A particle in an undecomino

A · · ·
B C D E
F G H ·
I J K ·

A to K are unit squares. Bound the lowest eigenvalue λ of the continuum −∇² in the lettered region, with ψ = 0 on its walls. How is the kinetic energy shared between the directions?

Bounds, including the ranges in percent, are rounded outwards (lower ones down, upper ones up). Gaps and those ranges come from the printed bounds.

Enlarging the region lowers λ, so the enclosing 4×4 box gives λ ≥ π²(1/16 + 1/16) ≥ 1.233. Rounding it into a disc of the same area 11 also lowers it (Faber–Krahn), so λ ≥ 2.4048²π/11 ≥ 1.651. Along a wall-to-wall chord of length ℓ, the kinetic energy is at least π²/ℓ² per unit probability. Summed over the axis-parallel chords through a point, 1/ℓ² is 1/16 + 1/16 = 1/8 in B; 1/16 + 1/9 = 25/144 in C, D, F and I; 1/9 + 1/9 = 2/9 in G, H, J and K; 1/16 + 1 = 17/16 in A and E. So λ ≥ π²/8 ≥ 1.233.

The inscribed 3×3 rectangle BCDFGHIJK gives λ ≤ 2π²/9 ≤ 2.194. A better trial state mixes the normalized ground states of three rectangles, each extended by zero: u₁ on BCDFGHIJK (3×3, level 2.194), u₂ on ABFI (1×4, level 10.49) and u₃ on BCDE (4×1, level 10.49). Where they overlap, (∫uᵢuⱼ, ∫∇uᵢ·∇uⱼ) is (0.319, 0.547) for u₁u₂ and u₁u₃; (0.139, 0.172) for u₂u₃. These are rounded to the safe side, and ψ = 50u₁ + u₂ + u₃ has ∫ψ² ≥ 2566.078 and ∫|∇ψ|² ≤ 5615.724, so λ ≤ 2.189.

Hersch's method gives each shared edge its own number p, and adds p∫ψ² over that edge to the energy on one side and −p∫ψ² on the other, which changes nothing in total. Each square then separates into intervals with these Robin coefficients at their ends (∞ at walls), and λ is at least the lowest square's level. The table gives each interval's two coefficients and its ground state, with rounded constants and coordinates measured within the square, and adds up the exact levels, each rounded down.

square | x ends: ground state | y ends: ground state | level ≥
A | (∞, ∞): sin(πx) | (−2.8, ∞): sinh(2.78(1−y)) | 9.869 − 7.720 = 2.149
B | (∞, −0.37): sin(1.29x) | (−0.52, 2.8): sin(0.680(1−y) + 0.24) | 1.668 + 0.461 = 2.129
C | (0.37, 0.53): cos(0.912x − 0.39) | (−0.53, ∞): sin(1.13(1−y)) | 0.831 + 1.284 = 2.115
D | (−0.53, 2.8): sin(0.665(1−x) + 0.23) | (−0.36, ∞): sin(1.30(1−y)) | 0.441 + 1.692 = 2.133
E | (−2.8, ∞): sinh(2.78(1−x)) | (∞, ∞): sin(πy) | −7.720 + 9.869 = 2.149
F | (∞, −0.61): sin(1.04x) | (0.62, 0.52): cos(1.02y − 0.55) | 1.082 + 1.037 = 2.119
G | (0.61, 0.55): cos(1.03x − 0.54) | (0.64, 0.53): cos(1.03y − 0.56) | 1.055 + 1.062 = 2.117
H | (−0.55, ∞): sin(1.11(1−x)) | (0.63, 0.36): cos(0.949y − 0.59) | 1.234 + 0.900 = 2.134
I | (∞, −0.62): sin(1.03x) | (∞, −0.62): sin(1.03y) | 1.057 + 1.057 = 2.114
J | (0.62, 0.61): cos(1.06x − 0.53) | (∞, −0.64): sin(1.00y) | 1.113 + 1.005 = 2.118
K | (−0.61, ∞): sin(1.04(1−x)) | (∞, −0.63): sin(1.02y) | 1.082 + 1.031 = 2.113

Hence λ ≥ 2.113, set by K. Subdividing tightens this. Each row below uses the optimal p on its grid for the lower bound, and Rayleigh–Ritz with piecewise biquadratic functions for the upper one. Graded parts grow as 1:3:5:… from both ends.

parts per side | numbers p | functions | lower | upper | gap/upper | time
1 | 14 | 29 | 2.121 | 2.162 | 1.9% | 5 ms
2 equal | 72 | 145 | 2.132 | 2.153 | 0.98% | 10 ms
4 equal | 320 | 641 | 2.1415 | 2.1509 | 0.44% | 30 ms
8 equal | 1344 | 2689 | 2.1460 | 2.1502 | 0.20% | 90 ms
8 graded | 1344 | 2689 | 2.1478 | 2.1499 | 0.098% | 90 ms
16 graded | 5504 | 11009 | 2.14919 | 2.14976 | 0.027% | 0.5 s

The certificate's 2.113 closes 93% of the gap between Faber–Krahn's 1.651 and the upper bound 2.14976.

Let T be the ground state's kinetic energy along the x axis. Multiplying that term by t is the same as dividing lengths along the axis by √t, and the new level is at most 2.14976 + (t − 1)T.

t | lower | upper | hence
0.25 | 1.3168 | 1.3178 | T ≤ 1.12
0.64 | 1.7589 | 1.7598 | T ≤ 1.09
0.81 | 1.9439 | 1.9449 | T ≤ 1.09
1.21 | 2.3734 | 2.3746 | T ≥ 1.06
1.44 | 2.6179 | 2.6192 | T ≥ 1.06
4 | 5.2626 | 5.2664 | T ≥ 1.03

With 2.14919 ≤ λ ≤ 2.14976, T is 49% to 51% of λ along x (the best trial state has 50.0%).